Where are the electrons of Ca¹⁴⁺?

Ca¹⁴⁺ (carbon-like calcium) has 6 electrons and a fixed nucleus, with H = Σᵢ(−½∇ᵢ² − 20/rᵢ) + W (continuum, nonrelativistic, atomic units), where W sums 1/rᵢⱼ over 15 pairs. Let n count the electrons within R of the nucleus. Bound ⟨n⟩ in an exact ground state, of energy E, for R = 0.13, 0.3 and 0.39 bohr.

Bounds are rounded outwards (lower ones down, upper ones up). The gap and percentages come from the printed numbers.

The Hartree–Fock determinant 1s² 2s² 2p² ³P gives E ≤ −537.8. So for any number t, a lower bound L on H + tn gives, in the ground state, t⟨n⟩ ≥ L − E ≥ L + 537.8. Smearing the 6 electrons to Gaussians of width s lowers their repulsion, and their difference from a screening charge (charges q shaped like exp(−r²/a²)) has a positive Coulomb energy. Dropping that square gives Onsager's inequality W ≥ Σᵢu(rᵢ) − D, with u(r) = maxₛ[Σq erf(r/√(a² + s²))/r − 1/(√(2π)s)] and D = ΣΣqq′/√(π(a² + a′²)). That leaves independent electrons, whose lowest levels we add up. At t = 0, (q, a) = (1.52, 0.077), (1.87, 0.19), (2.6, 0.37) gives D ≤ 67.24 (the unrounded sum of self-energies near 12.0, 7.34, 7.29 and cross terms near 15.6, 11.8, 13.2). At a few radii, with one term for each Gaussian and the smeared electron's self-energy last, adding the terms as rounded:

r | best s | u(r) | screened charge 20 − ru
0.05 | 0.062 | 16.0 + 10.3 + 7.8 − 6.4 = 27.7 | 18.6
0.1 | 0.079 | 12.2 + 9.5 + 7.6 − 5.0 = 24.3 | 17.6
0.2 | 0.12 | 7.2 + 7.4 + 6.9 − 3.3 = 18.2 | 16.4
0.5 | 0.28 | 2.99 + 3.60 + 4.54 − 1.42 = 9.71 | 15.1
1 | 0.57 | 1.50 + 1.84 + 2.50 − 0.70 = 5.14 | 14.9

Lower bounds on the filled levels of −½∇² − 20/r + u are 1s² −174.15, 2s² −35.18, 2p² −33.51, so E ≥ −485.68 − 67.24 ≥ −553.0. That gap, 15.2 or 2.8% of the upper bound's size, gets divided by t, so t can't be small, while a large t distorts the atom.

The term tn is a barrier of radius R for t > 0, which bounds the count from below, and a well for t < 0, which bounds it from above. The screening is refitted each time. The table has the best t of a round series, and, if that gives information, a smaller and a larger one.

R | t | L | count
0.13 | 50 | −455.3 | ≥ 1.65
0.13 | 100 | −366.9 | ≥ 1.70
0.13 | 200 | −264.1 | ≥ 1.36
0.13 | −20 | −594.7 | ≤ 2.85
0.13 | −50 | −665.3 | ≤ 2.55
0.13 | −100 | −806.7 | ≤ 2.69
0.3 | 15 | −496.0 | ≥ 2.78
0.3 | 30 | −449.0 | ≥ 2.96
0.3 | 70 | −351.6 | ≥ 2.66
0.3 | −15 | −620.5 | ≤ 5.52
0.3 | −30 | −697.7 | ≤ 5.33
0.3 | −70 | −917.8 | ≤ 5.43
0.39 | 10 | −504.6 | ≥ 3.32
0.39 | 20 | −462.6 | ≥ 3.76
0.39 | 50 | −376.9 | ≥ 3.21
0.39 | −30 | −716.0 | ≤ 5.94
0.39 | −70 | −948.6 | ≤ 5.87
0.39 | −150 | −1421.9 | ≤ 5.90

For the barrier of height 20 and radius 0.39, (q, a) = (1.61, 0.083), (1.39, 0.22), (2.97, 0.5) gives D ≤ 52.92 and, per electron, the lower bounds 1s² −158.22, 2s² −24.99, 2p² −21.63, so H + tn ≥ −409.68 − 52.92 ≥ −462.6. Hence ⟨n⟩ ≥ (−462.6 + 537.8)/20 ≥ 3.76. Keeping the screening of t = 0 would give only 3.69.

For the well of depth 70 and radius 0.39, (q, a) = (1.33, 0.074), (2.23, 0.16), (2.43, 0.27) gives D ≤ 82.16 and, per electron, the lower bounds 1s² −240.27, 2p⁴ −96.46, so H + tn ≥ −866.38 − 82.16 ≥ −948.6. Hence ⟨n⟩ ≤ (−948.6 + 537.8)/(−70) ≤ 5.87. Keeping the screening of t = 0 would give only 5.89.

Taking the best rows, and that the count lies between 0 and 6:

R | subshells with ⟨r⟩ < R | determinant's count | certified count | enclosed charge 20 − ⟨n⟩
0.13 | 1s | 2.02 | 1.70 to 2.55 | 17.45 to 18.30
0.3 | 1s 2p | 4.04 | 2.96 to 5.33 | 14.67 to 17.04
0.39 | 1s 2s 2p | 4.98 | 3.76 to 5.87 | 14.13 to 16.24

The intervals span 42%, 59% and 42% of the determinant's counts. On average at most 2.24 electrons lie beyond 0.39 bohr, and at least 0.13 do.